Local-energy lower bounds in the S sector of charges −1, −1, +4 with masses 6, 1, 3

Particles 1, 2 and 3 have charges −1, −1, +4 and masses 6, 1, 3, and move in continuous space. With ħ = 1,
H = p₁²/12 + p₂²/2 + p₃²/6 − 4/r₁ − 4/r₂ + 1/r₁₂,
where r₁ and r₂ are measured from particle 3 and p₃ = −p₁ − p₂.
The S sector has L = 0 and even parity. Its continuum starts at E∞ = −16, the 1s energy of the pair (1, 3), whose reduced mass is 2. Bound the bottom E₁ of its spectrum from below without knowing any higher level, with gaps relative to the binding energy B = E∞ − E₁.

Bounds and the final range are rounded outwards (lower ends down, upper ends up). Gaps come from the printed numbers.

Barta's inequality. Take φ = exp(−S), which needn't be normalizable. Writing ψ = φf gives ⟨H⟩ = ∫ |φ|² Σᵢ|∇ᵢf|²/(2mᵢ) + ⟨Hφ/φ⟩, so E₁ is at least the infimum of the local energy Hφ/φ = V + Σᵢ(ΔᵢS − |∇ᵢS|²)/(2mᵢ). The poles of the potential V cancel if S's slope in each distance is exactly that pair's reduced mass times its attraction, here 2 × 4, 0.75 × 4 and −(6/7) × 1. That gives S₀ = 8r₁ + 3r₂ − (6/7)r₁₂ and, with θᵢ the angle at particle i,
Hφ/φ = −157/7 + (8/7) cos θ₁ + (18/7) cos θ₂ − 8 cos θ₃.
This is least on a straight line, since a stationary triangle would need all three cosines' coefficients to share a strict sign. With particle 1, 2 or 3 in the middle it is −29, −223/7 or −75/7, so E₁ ≥ −223/7. Dropping the repulsion and p₃² gives −56, which is worse. From above, 126 Hylleraas terms give E₁ ≤ −19.9562, which sets the scale B ≈ 3.956.

Cubic corrections. Take S = S₀ + P/(ℓ² + r₁² + r₂²) with ℓ = 0.7, where the cubic P leaves those slopes unchanged wherever two particles meet. Hφ/φ is concave in P, so the best P solves a convex problem. Its terms were dropped one at a time, always the one least missed on a sample of triangles. The table admits them in the reverse order, and gives the best bound so far:
term added | E₁ ≥ | gap/B
r₁₂² | −223/7 | 3.0
r₁³ | −31.7 | 3.0
r₂³ | −26.42 | 1.6
r₂(r₁² − r₁₂²) | −24.77 | 1.2
[r₁r₂(r₁ + r₂ − r₁₂) + r₁₂(r₁² + r₂²)/2] | −24.65 | 1.2
r₁(r₂² − r₁₂²) | −24.58 | 1.2
r₁₂³ | −23.34 | 0.86
r₁² | −22.84 | 0.73
r₁₂(r₁² − r₂²) | −22.78 | 0.71
r₂² | −22.76 | 0.71
With all the terms, ℓ = 0.1 gives −24.56, ℓ = 0.3 gives −23.21 and ℓ = 2 gives −24.65.

Certificates. Clearing denominators turns Hφ/φ − E into a polynomial of degree 11, and its Bernstein coefficients are checked to be nonnegative on boxes of size and shape that cover all triangles, however large. With P's coefficients rounded, which can cost a little,
P = 1.3r₁₂² − 2.7r₁³ − 2.2r₂³ proves E₁ ≥ −26.55;
P = 1.3r₁₂² − 2.1r₁³ − 1.1r₂³ − 0.64r₂(r₁² − r₁₂²) proves E₁ ≥ −24.86;
P = 0.76r₁² + 1.4r₁₂² − 3.6r₁³ − 1.9r₂³ − 1.2r₁₂³ − 1.2r₁(r₂² − r₁₂²) − 1.7r₂(r₁² − r₁₂²) + 1.8[r₁r₂(r₁ + r₂ − r₁₂) + r₁₂(r₁² + r₂²)/2] proves E₁ ≥ −22.99. On a few triangles, the local energy of S₀ compares as follows with that for the last P, whose three parts use the unrounded slopes:
r₁, r₂, r₁₂ | Hφ/φ for S₀ | S's three slopes | V | terms linear in S | quadratic term | Hφ/φ
0.2, 0.4, 0.6 | −10.7 | 7.87, 2.19, 1.35 | −28.3 | 26.5 | −18.7 | −20.5
0.2, 1, 0.8 | −29.0 | 8.05, 0.719, 1.51 | −22.75 | 22.82 | −18.85 | −18.78
0.2, 1, 1.2 | −10.7 | 8.05, 0.751, 1.37 | −23.2 | 21.1 | −18.5 | −20.6
0.4, 0.2, 0.2 | −31.9 | 6.65, 2.85, 0.273 | −25.00 | 29.07 | −22.34 | −18.27
0.6, 0.8, 1 | −19.7 | 6.29, 1.55, 1.42 | −10.667 | 6.721 | −15.357 | −19.303
0.8, 1, 0.2 | −29.0 | 6.57, 2.00, −0.145 | −4.0 | 6.4 | −17.7 | −15.3
1, 0.4, 0.8 | −27.4 | 4.27, 3.25, 1.12 | −12.8 | 14.3 | −14.9 | −13.4
1.2, 1.6, 2 | −19.7 | 5.87, 1.80, 0.921 | −5.33 | 2.80 | −13.13 | −15.66

What holds the cubic bound down at ℓ = 0.7. The dual optimum (uncertified) is a distribution over the triangles where Hφ/φ is least. Each row merges nearby triangles and shows the heaviest:
weight | r₁, r₂, r₁₂
48% | 0.266, 0.525, 0.662
27% | 0.036, 0.362, 0.326 (flat)
9% | 0.228, ≈ 0, 0.228 (flat)
5% | infinitely large, as 1.00 : 1.00 : ≈ 0 (flat)
4% | 0.142, 0.142, ≈ 0 (flat)
3% | infinitely large, as 1.00 : 0.60 : 0.40 (flat)
4% | all others

Higher degrees. Take S = S₀ + P/(ℓ² + r₁² + r₂²)ⁿ, with P of degree 2n + 1 and ℓ from a coarse scan:
n | coefficients | ℓ | E₁ ≥ | gap/B | seconds
1 | 10 | 0.7 | −22.76 | 0.71 | 1
2 | 40 | 0.3 | −20.267 | 0.079 | 7
3 | 98 | 0.3 | −20.0024 | 0.012 | 40
So −20.0024 ≤ E₁ ≤ −19.9562. The binding energy lies between 3.9562 and 4.0024.